Rydberg blockade on a line of 35, at detuning Δ = 3

35 atoms are numbered along a line, and atoms up to three places apart are blockaded. No such pair may be doubly excited. In units of half the Rabi frequency, H = −Σ σˣᵢ − Δk on the allowed configurations, where k counts excited atoms and Δ = 3. Bound the lowest energy E₀.

Bounds, including those on Hψ/ψ, ⟨k⟩ and the cliques' levels, are rounded outwards (lower ones down, upper ones up). Widths come from the printed bounds.

Keeping the blockade only inside the cliques {1,2,3,4}, {5,6,7,8}, {9,10,11}, {12,13,14,15}, {16,17,18,19}, {20,21,22,23}, {24,25,26,27}, {28,29,30,31}, {32,33,34,35} enlarges the space, which can only lower the energy. Each clique is then a superatom whose drive grows as √size, with lowest level −(3 + √(9 + 4×4))/2 = −4 and −(3 + √(9 + 4×3))/2 > −3.792, so E₀ ≥ −8×4 − 3.792 = −35.792.

Off-diagonal elements are ≤ 0, so E₀ ≥ min Hψ/ψ for any ψ > 0 (Barta). The N(k) configurations with k excitations leave at most F(k) atoms free to be excited. Take ψ = 1.02ᵏ. Then Hψ/ψ (last column) is lowest for an excited set that leaves the most free:
k | N | such a set | its free atoms | F | −k/1.02 − 3k − 1.02F ≥
0 | 1 | {} | {1…35} | 35 | −35.7
1 | 35 | {1} | {5…35} | 31 | −35.61
2 | 496 | {1,5} | {9…35} | 27 | −35.51
3 | 3654 | {1,5,9} | {13…35} | 23 | −35.41
4 | 14,950 | {1,5,9,13} | {17…35} | 19 | −35.31
5 | 33,649 | {1,5,9,13,17} | {21…35} | 15 | −35.21
6 | 38,760 | {1,5,9,13,17,21} | {25…35} | 11 | −35.11
7 | 19,448 | {1,5,9,13,17,21,25} | {29…35} | 7 | −35.01
8 | 3003 | {1,5,9,13,17,21,25,29} | {33,34,35} | 3 | −34.91
9 | 55 | {1,5,9,13,17,21,25,29,33} | {} | 0 | −35.83
So this ψ gives E₀ ≥ −35.83. From above, ψ = 1.5ᵏ weights the rows by N×2.25ᵏ, mostly k = 4 (2.5%), k = 5 (12.8%), k = 6 (33.2%), k = 7 (37.5%) and k = 8 (13.0%). The unrounded weights give ⟨k⟩ ≥ 6.464, so E₀ ≤ −(3 + 2/1.5)⟨k⟩ ≤ −28.01.

Now let ψ be any function of k. Barta gives E₀ ≥ −35.11 if every ratio r(k) = ψ(k+1)/ψ(k) has F(k)r(k) ≤ 35.11 − 3k − k/r(k−1). Rounding each down:
  r(0) = 35.11/35 → 1.003
  r(1) = (35.11 − 3 − 1/1.003)/31 → 1.003
  r(2) = (35.11 − 6 − 2/1.003)/27 → 1.004
  r(3) = (35.11 − 9 − 3/1.004)/23 → 1.005
  r(4) = (35.11 − 12 − 4/1.005)/19 → 1.006
  r(5) = (35.11 − 15 − 5/1.006)/15 → 1.009
  r(6) = (35.11 − 18 − 6/1.009)/11 → 1.014
  r(7) = (35.11 − 21 − 7/1.014)/7 → 1.029
  r(8) = (35.11 − 24 − 8/1.029)/3 → 1.111
and finally 35.11 − 27 − 9/1.111 ≈ 0.0092 ≥ 0. This is a tridiagonal eigenproblem with squared off-diagonals (k+1)F(k) = 35, 62, 81, 92, 95, 90, 77, 56, 27. Rayleigh's upper bound replaces F(k) by its mean (k+1)N(k+1)/N(k), giving 35, 2²×496/35 ≈ 56.7, 3²×3654/496 ≈ 66.3, 4²×14950/3654 ≈ 65.5, 5²×33649/14950 ≈ 56.3, 6²×38760/33649 ≈ 41.5, 7²×19448/38760 ≈ 24.6, 8²×3003/19448 ≈ 9.88, 9²×55/3003 ≈ 1.48.

Barta's and Rayleigh's bounds, each optimized separately, with parameters counted after symmetry and widths relative to the 3.8682 that driving provably gains below −27:
  ψ(k), from the two tridiagonal eigenvalues (9 parameters): [−35.1046, −28.3662], 174%
  a factor per excited atom (18 parameters, 2 s): [−35.2291, −30.6152], 119%
  × a function of k (26 parameters, 2 s): [−34.1961, −30.6212], 92%
  × a factor per free atom (43 parameters, 4 s): [−31.8716, −30.8016], 28%
  × pair factors at distance 2 in the blockade graph (72 parameters, 42 s): [−31.1637, −30.8148], 9.0%
  eigenvector (all 114,051 configurations, 1 s): [−30.8683, −30.8682]

Eigenvectors also give E₀ ≥ −28.9225 at Δ = 2.75 and −32.857 at 3.25. By concavity in Δ, the ground state's ⟨k⟩ lies between 4(30.8682 − 28.9225) = 7.7828 and 4(32.857 − 30.8682) = 7.9552.